Frenkel–Kontorova chain in the potential 1.5(1 − cos x) + 0.1(1 − cos 3x)

An infinite classical chain has atoms at real positions xᵢ, measured as phases of the substrate (radians in H), and H = Σ [W(xᵢ₊₁ − xᵢ) + V(xᵢ)], with W(d) = (d − a)²/2 and V(x) = 1.5(1 − cos x) + 0.1(1 − cos 3x). Bound the least energy per site, E₀, over all configurations and mean spacings, for a = 30°, 70°, 80°, 115°, 130° and 175°.

Bounds are rounded outwards (lower ones down, upper ones up). Gaps come from the printed bounds.

Give the link from x to y the energy W(y − x) + (V(x) + V(y))/2 + u(y) − u(x). For any bounded u the last two terms telescope, so the cheapest link bounds E₀ from below. The symmetry (x, y) → (−y, −x) allows an odd u, so take u = Σ bₘ sin mx, with m = 1 to n. A linear program chooses the bₘ, and interval arithmetic on a refined grid, with a bound on the curvature between its points, proves each minimum. By periodicity only |y − x − a| ≤ π matters.

For a = 30°, the trial state, from a search of periodic ones, has every x = 0°. It gives E₀ ≤ 0.13708, while states with mean steps of 51.4° and 60° lie 677% and 791% higher (such comparisons use unrounded energies, and omit rivals with periods over 7 sites, which can lie closer or slightly lower). With u = 0 a cheapest link runs from about −9° to 9°, and changes sin x by 0.31, which a chain cannot do on average. Percentages are relative to the upper bound.

n | bₘ | lower bound | gap
0 | – | 0.0511 | 63%
1 | 0.53 | 0.13706 | 0.015%

For a = 70°, the trial state has every x = 0°. It gives E₀ ≤ 0.74632, while states with mean steps of 51.4° and 60° lie 40% and 47% higher. With u = 0 a cheapest link runs from about −23° to 23°, and changes sin x by 0.78.

n | bₘ | lower bound | gap
0 | – | 0.271 | 64%
1 | 1.07 | 0.73907 | 0.97%
2 | 1.1109, 0.0522 | 0.74628 | 0.0054%

For a = 80°, the trial state has every x = 0°. It gives E₀ ≤ 0.97478, while states with mean steps of 51.4° and 60° lie 15% and 17% higher. With u = 0 a cheapest link runs from about −26° to 26°, and changes sin x by 0.88.

n | bₘ | lower bound | gap
0 | – | 0.350 | 64%
1 | 0.89 | 0.8931 | 8.4%
2 | 0.980, 0.205 | 0.97476 | 0.0021%

For a = 115°, the trial state takes x = 0°, 96.9°, 263.1° and repeats 360° further on, a mean step of 120°. It gives E₀ ≤ 1.32960, while states with mean steps of 102.9° and 90° lie 0.84% and 2.1% higher. With u = 0 a cheapest link runs from about −40° to 40°, and changes sin x by 1.3. A step is skipped if the linear program's unrounded optimum gains under 0.1% on the step before.

n | bₘ | lower bound | gap
0 | – | 0.687 | 48%
1 | 0.456 | 1.217 | 8.5%
2 | 0.431, 0.072 | 1.3173 | 0.93%
3 | – | gains under 0.1% | –
5 | not listed | 1.32633 | 0.25%
8 | not listed | 1.32949 | 0.0083%

For a = 130°, the trial state takes x = 0°, 96.9°, 263.1° and repeats 360° further on, a mean step of 120°. It gives E₀ ≤ 1.34102, while states with mean steps of 102.9° and 144° lie 6.7% and 6.9% higher. With u = 0 a cheapest link runs from about −47° to 47°, and changes sin x by 1.5.

n | bₘ | lower bound | gap
0 | – | 0.852 | 36%
1 | 0.325 | 1.2991 | 3.1%
2 | 0.315, 0.042 | 1.33451 | 0.49%
3 | 0.354, 0.025, 0.047 | 1.34056 | 0.034%

For a = 175°, the trial state takes x = −40.7°, 104° and repeats 360° further on, a mean step of 180°. It gives E₀ ≤ 1.39956, while states with mean steps of 154.3° and 144° lie 6.1% and 11% higher. With u = 0 a cheapest link runs from about −100° to 40°, and changes sin x by 1.6.

n | bₘ | lower bound | gap
0 | – | 1.3422 | 4.1%
1 | 0.033 | 1.39466 | 0.35%
2 | – | gains under 0.1% | –
3 | 0.004, 0.083, 0.048 | 1.39754 | 0.14%

The lower bounds took 5 s.